The equation of state of the ionic Hubbard model on the Lieb ladder

Spin-½ electrons move on an infinite one-dimensional lattice with sites A, B, C, D and E in each cell. Each cell's bonds, with the far end's cell offset in brackets, are of two types:
  α: A–C, B–D, C–A(1), D–B(1)
  β: A–E, B–E
Coordination numbers are 3 for A and B, and 2 for C, D and E.

  H = −Σ_bonds t T_ij + Σ_sites [U d_i + ε n_i],

with T_ij = Σ_σ (c†_iσ c_jσ + h.c.), n_i = n_i↑ + n_i↓ and d_i = n_i↑ n_i↓. Here t = 1 and U = 5; ε = −0.5 on A and B; ε = 0.5 on C, D and E. Let e(n) be the ground-state energy per site at n electrons per site. What do bounds on it prove about the chemical potential, the charge gap at n = 1 and phase separation?

Bounds are rounded outwards (lower ones down, upper ones up), and the lines' intercepts down; a tiny safety margin can shift even round values. Percentages come from the printed numbers.

Lower bounds come from Anderson's argument. In a symmetry-averaged state equivalent terms have equal means, so one cell of H − μ Σ n_i has the same mean as any cluster operator h with the same total coefficient for each type of term. That mean is at least the lowest level of h over all particle numbers. The equivalent sites are A ~ B and C ~ D. The coefficients are optimized on the sites C0 A1 C1 E1, and then on A0 C0 D0 A1 B1 C1 D1 E1, there with T_ij and S_i·S_j allowed on further pairs (S_i the spin at i), in 22 s a point. Sites are named by position, so B1 is site B of cell 1. Upper bounds are from matrix-product states of bond dimension up to 56. The gap between the two is given relative to the energy that the upper bound gains over uncorrelated sites, filled at random so as to minimize just the on-site terms.

At n = 1, with sites numbered from 1 as listed, the coefficients on four sites, at μ = 1.29, round to
  h = −4(T_12 + T_23)/2 − 2 T_24 + 10 d_2 + 10(d_1 + d_3)/2 + 5 d_4 − 3.58 n_2 − 1.58(n_1 + n_3)/2 − 0.79 n_4.
With 0, 1, 2, … electrons the lowest levels are about 0.00, −5.92, −9.13, −9.454, −9.459, −6.09, −2.37, 4.15, 13.10. The proved minimum gives e ≥ [−9.4586 + 1.29 × 5]/5 ≥ −0.602.

The table's other lower bounds, including all those on 8 sites, come from separate certificates that are not shown. Unless stated otherwise, what follows uses the better lower bound in each row. Each certificate holds at every density, as a line of slope μ below e(n).
n | lower bound, 4 sites | lower bound, 8 sites | upper bound | uncorrelated sites | gap | the better bound's line
1/5 | −0.501 | −0.481 | −0.448 | −0.100 | 9.5% | −0.042 − 2.196n
2/5 | −0.883 | −0.816 | −0.749 | −0.200 | 12% | −0.34 − 1.19n
4/5 | −0.859 | −0.812 | −0.729 | 0 | 11% | −1.714 + 1.127n
1 | −0.602 | −0.500 | −0.444 | 0.100 | 10% | −3.093 + 2.593n
6/5 | 0.191 | 0.243 | 0.312 | 1.000 | 10% | −4.867 + 4.258n
8/5 | 2.305 | 2.367 | 2.442 | 3.000 | 13% | −7.832 + 6.374n
9/5 | 3.699 | 3.718 | 3.751 | 4.100 | 9.5% | −9.313 + 7.239n
Exactly, e(0) = 0 and e(2) = 5.2.

Since e is convex, its slopes on either side of n lie between those of any chords to a lower and a higher density. The best chords give:
  n = 1/5: μ ≥ (−0.481 − 0)/0.2 ≥ −2.41 and μ ≤ (−0.749 + 0.481)/0.2 ≤ −1.34
  n = 2/5: μ ≥ (−0.816 + 0.448)/0.2 ≥ −1.84 and μ ≤ (−0.729 + 0.816)/0.4 ≤ 0.22
  n = 4/5: μ ≥ (−0.812 + 0.749)/0.4 ≥ −0.16 and μ ≤ (−0.444 + 0.812)/0.2 ≤ 1.84
  n = 1: μ ≥ (−0.500 + 0.729)/0.2 ≥ 1.14 and μ ≤ (0.312 + 0.500)/0.2 ≤ 4.06
  n = 6/5: μ ≥ (0.243 + 0.444)/0.2 ≥ 3.43 and μ ≤ (2.442 − 0.243)/0.4 ≤ 5.50
  n = 8/5: μ ≥ (2.367 − 0.312)/0.4 ≥ 5.13 and μ ≤ (3.751 − 2.367)/0.2 ≤ 6.92
  n = 9/5: μ ≥ (3.718 − 2.442)/0.2 ≥ 6.38 and μ ≤ (5.2 − 3.718)/0.2 ≤ 7.41
The charge gap at n = 1, the jump of the slope, is at most 4.06 − 1.14 = 2.92. Chords cannot show that it is positive.

If two densities coexist, e is linear between them. That rules out these pairs, and any that enclose them:
  0 and 2/5: mixed with weights 1/2 and 1/2, they have energy at least −0.408, but e(1/5) ≤ −0.448;
  1/5 and 4/5: mixed with weights 2/3 and 1/3, they have energy at least −0.592, but e(2/5) ≤ −0.749;
  2/5 and 1: mixed with weights 1/3 and 2/3, they have energy at least −0.606, but e(4/5) ≤ −0.729;
  4/5 and 6/5: mixed with weights 1/2 and 1/2, they have energy at least −0.285, but e(1) ≤ −0.444;
  1 and 8/5: mixed with weights 2/3 and 1/3, they have energy at least 0.455, but e(6/5) ≤ 0.312;
  6/5 and 9/5: mixed with weights 1/3 and 2/3, they have energy at least 2.559, but e(8/5) ≤ 2.442;
  8/5 and 2: mixed with weights 1/2 and 1/2, they have energy at least 3.783, but e(9/5) ≤ 3.751.

At a given μ the density minimizes e − μn. A line a + sn and a trial value Φ of e − μn then require a + (s − μ)n ≤ Φ.
  At μ = −0.5 the state with n = 2/5 reaches −0.549, so n ≥ (−0.549 + 0.340)/(−1.19 + 0.5) ≥ 0.30 and n ≤ (−0.549 + 1.714)/(1.127 + 0.5) ≤ 0.72.
  At μ = 1.5 the state with n = 1 reaches −1.944, so n ≥ (−1.944 + 1.714)/(1.127 − 1.5) ≥ 0.61 and n ≤ (−1.944 + 3.093)/(2.593 − 1.5) ≤ 1.06.
  At μ = 3.5 the state with n = 1 reaches −3.944, so n ≥ (−3.944 + 1.714)/(1.127 − 3.5) ≥ 0.93 and n ≤ (−3.944 + 4.867)/(4.258 − 3.5) ≤ 1.22.
  At μ = 5.5 the state with n = 8/5 reaches −6.358, so n ≥ (−6.358 + 4.867)/(4.258 − 5.5) ≥ 1.20 and n ≤ (−6.358 + 7.832)/(6.374 − 5.5) ≤ 1.69.